Two-sided bounds for a Dirac particle in a Woods–Saxon well

In the continuum in three dimensions (ħ = c = 1, unit mass), the radial Dirac equations are G′ + κG/r = (1 + E − V)F and F′ − κF/r = (1 − E + V)G, with V = −2/(1 + e^(r − 6)). Bound the lowest level above −1 for κ = −1 (1s1/2), κ = −2 (2p3/2) and κ = 1 (2p1/2). Errors are relative to the binding energy 1 − E.

Bounds are rounded outwards (lower ones down, upper ones up). Errors come from the printed numbers.

Eliminating F shows that Q = ∫[(G′ + κG/r)²/(1 + E − V) + (1 − E + V)G²] dr vanishes on an eigenfunction. Its denominator is positive for E > −1, as V ≤ 0. Completing the square with any guess y(r) for −F/G gives Q ≥ ∫(1 + y²)(L − E)G² dr, where L = V + (1 − y² + y′ − 2κy/r)/(1 + y²). So E ≥ inf L. Since Q falls as E rises, any G with Q < 0 at a trial energy under 1 puts a level below it (Talman's minimax). Averages are taken in G². From a simple start, and with coefficients from convex optimization, each step adds the term that does best and can be rounded and proved in interval arithmetic, with near ties going to the shorter formula. A few of the others, picked by rank, are compared with it, using unrounded and uncertified optima. The tables give L at a few radii, the lower bound's error, and the time to round and prove it. Errors are measured from the middle of a validated node count's interval.

Take κ = −1 (1s1/2).
1. With y = 0.2, L = V + (0.96 + 0.4/r)/1.04 ≥ −0.87, tightest at r ≈ 2.5.
2. Adding r/√(100 + r²) removes 65% of the error. That gain would be 93% as large with e^(−0.1r) and 29% with r/(1 + r). The constant drops out. With y = 0.9r/√(100 + r²), y′ + 2y/r = 1.8(150 + r²)/(100 + r²)^(3/2) and L ≥ −0.795, tightest at r ≈ 3.0.
3. Adding r/√(25 + r²) removes 59% of the error. That gain would be 95% as large with r/(25 + r²) and under 1% with e^(−r). With y = 2.8r/√(100 + r²) − 1.025r/√(25 + r²), y′ + 2y/r = 5.6(150 + r²)/(100 + r²)^(3/2) − 1.025(75 + 2r²)/(25 + r²)^(3/2) and L ≥ −0.771, tightest at r ≈ 0 and 3.3.
4. Adding r/(25 + r²) removes 70% of the error. That gain would be 81% as large with r/√(4 + r²) and 50% with e^(−0.1r). With y = 12.1r/√(100 + r²) − 9.52r/√(25 + r²) + 19.32r/(25 + r²), y′ + 2y/r = 24.2(150 + r²)/(100 + r²)^(3/2) − 9.52(75 + 2r²)/(25 + r²)^(3/2) + 19.32(75 + r²)/(25 + r²)² and L ≥ −0.7591, tightest at r ≈ 0, 1.6, 3.4 and 64.
A node count gives −0.75403 < E < −0.75402.
step | L(0.6) | L(1.4) | L(2.5) | L(3.6) | L(5) | error | time
1 | −0.43 | −0.78 | −0.86 | −0.80 | −0.46 | 6.6% | 30 ms
2 | −0.728 | −0.749 | −0.787 | −0.780 | −0.547 | 2.3% | 80 ms
3 | −0.766 | −0.759 | −0.762 | −0.768 | −0.632 | 0.97% | 0.2 s
4 | −0.7575 | −0.7586 | −0.7581 | −0.7587 | −0.6884 | 0.29% | 0.5 s
G = r e^(−0.64r) has ⟨V⟩ ≈ −1.88408 and ⟨0.64²/(0.308 − V)⟩ ≈ 0.19155, whose sum is below −1.692, so E ≤ −0.692 (3.5%). G = r e^(−0.109r²) has ⟨V⟩ ≈ −1.912472 and ⟨(0.218r)²/(0.2472 − V)⟩ ≈ 0.159656, whose sum is below −1.7528, so E ≤ −0.7528 (0.070%). The Schrödinger equation gives about −0.75218, rest mass included, which these bounds exclude even without the node count.

Take κ = −2 (2p3/2).
1. With y = 0.3, L = V + (0.91 + 1.2/r)/1.09 ≥ −0.71, tightest at r ≈ 3.2.
2. Adding r e^(−0.5r) removes 71% of the error. That gain would be 92% as large with r/(4 + r²). With y = 1 − 1.02r e^(−0.5r), y′ + 4y/r = 4/r + 0.51(r − 10)e^(−0.5r) and L ≥ −0.613, tightest at r ≈ 2.1.
3. Adding r e^(−2r) removes 41% of the error. That gain would be 97% as large with r/√(1 + r²). With y = 0.94 − 0.95r e^(−0.5r) − 1.7r e^(−2r), y′ + 4y/r = 3.76/r + 0.475(r − 10)e^(−0.5r) + 1.7(2r − 5)e^(−2r) and L ≥ −0.597, tightest at r ≈ 1.5 and 3.8.
A node count gives −0.57353 < E < −0.57352.
step | L(1) | L(2.1) | L(3.1) | L(4.2) | L(6) | error | time
1 | −0.05 | −0.60 | −0.71 | −0.62 | 0.02 | 8.7% | 30 ms
2 | −0.179 | −0.613 | −0.601 | −0.604 | −0.271 | 2.5% | 0.1 s
3 | −0.553 | −0.588 | −0.588 | −0.588 | −0.230 | 1.5% | 0.2 s
G = r² e^(−0.85r) has ⟨V⟩ ≈ −1.82857 and ⟨0.85²/(0.491 − V)⟩ ≈ 0.31892, whose sum is below −1.509, so E ≤ −0.509 (4.1%). G = r² e^(−0.125r²) has ⟨V⟩ ≈ −1.860065 and ⟨(0.25r)²/(0.4279 − V)⟩ ≈ 0.287925, whose sum is below −1.5721, so E ≤ −0.5721 (0.091%).

Take κ = 1 (2p1/2).
1. With y = −1.3/r + 0.3, y′ − 2y/r = 3.9/r² − 0.6/r and L ≥ −0.72, tightest at r ≈ 3.3.
2. Adding e^(−0.1r) removes 81% of the error. That gain would be about as large with r/√(100 + r²). With y = −0.8/r + 1.7 − 2.136e^(−0.1r), y′ − 2y/r = 2.4/r² − 3.4/r + 0.2136(20 + r)e^(−0.1r)/r and L ≥ −0.617, tightest at r ≈ 1.8 and 3.7.
3. Adding r/(10 + r) removes 46% of the error. That gain would be 98% as large with r e^(−r). With y = −1.25/r + 12 − 11.84e^(−0.1r) − 12.817r/(10 + r), y′ − 2y/r = 3.75/r² − 24/r + 1.184(20 + r)e^(−0.1r)/r + 25.634(5 + r)/(10 + r)² and L ≥ −0.606, tightest at r ≈ 2.0 and 3.9.
A node count gives −0.59316 < E < −0.59315.
step | L(0.8) | L(1.9) | L(3) | L(4.1) | L(6) | error | time
1 | −0.32 | −0.56 | −0.71 | −0.65 | −0.01 | 8.0% | 90 ms
2 | −0.457 | −0.615 | −0.610 | −0.609 | −0.262 | 1.5% | 0.2 s
3 | −0.536 | −0.605 | −0.599 | −0.604 | −0.367 | 0.81% | 0.4 s
G = r² e^(−0.83r) has ⟨V⟩ ≈ −1.81601 and ⟨(3/r − 0.83)²/(0.469 − V)⟩ ≈ 0.28498, whose sum is below −1.531, so E ≤ −0.531 (3.9%). G = r² e^(−0.12r²) has ⟨V⟩ ≈ −1.850547 and ⟨(3/r − 0.24r)²/(0.4082 − V)⟩ ≈ 0.258709, whose sum is below −1.5918, so E ≤ −0.5918 (0.085%).

Without the node counts, the best bounds above put E(−2) − E(−1) between 0.155 and 0.187, and E(1) − E(−2) between −0.034 and 0.006, which leaves the sign of this spin–orbit splitting open.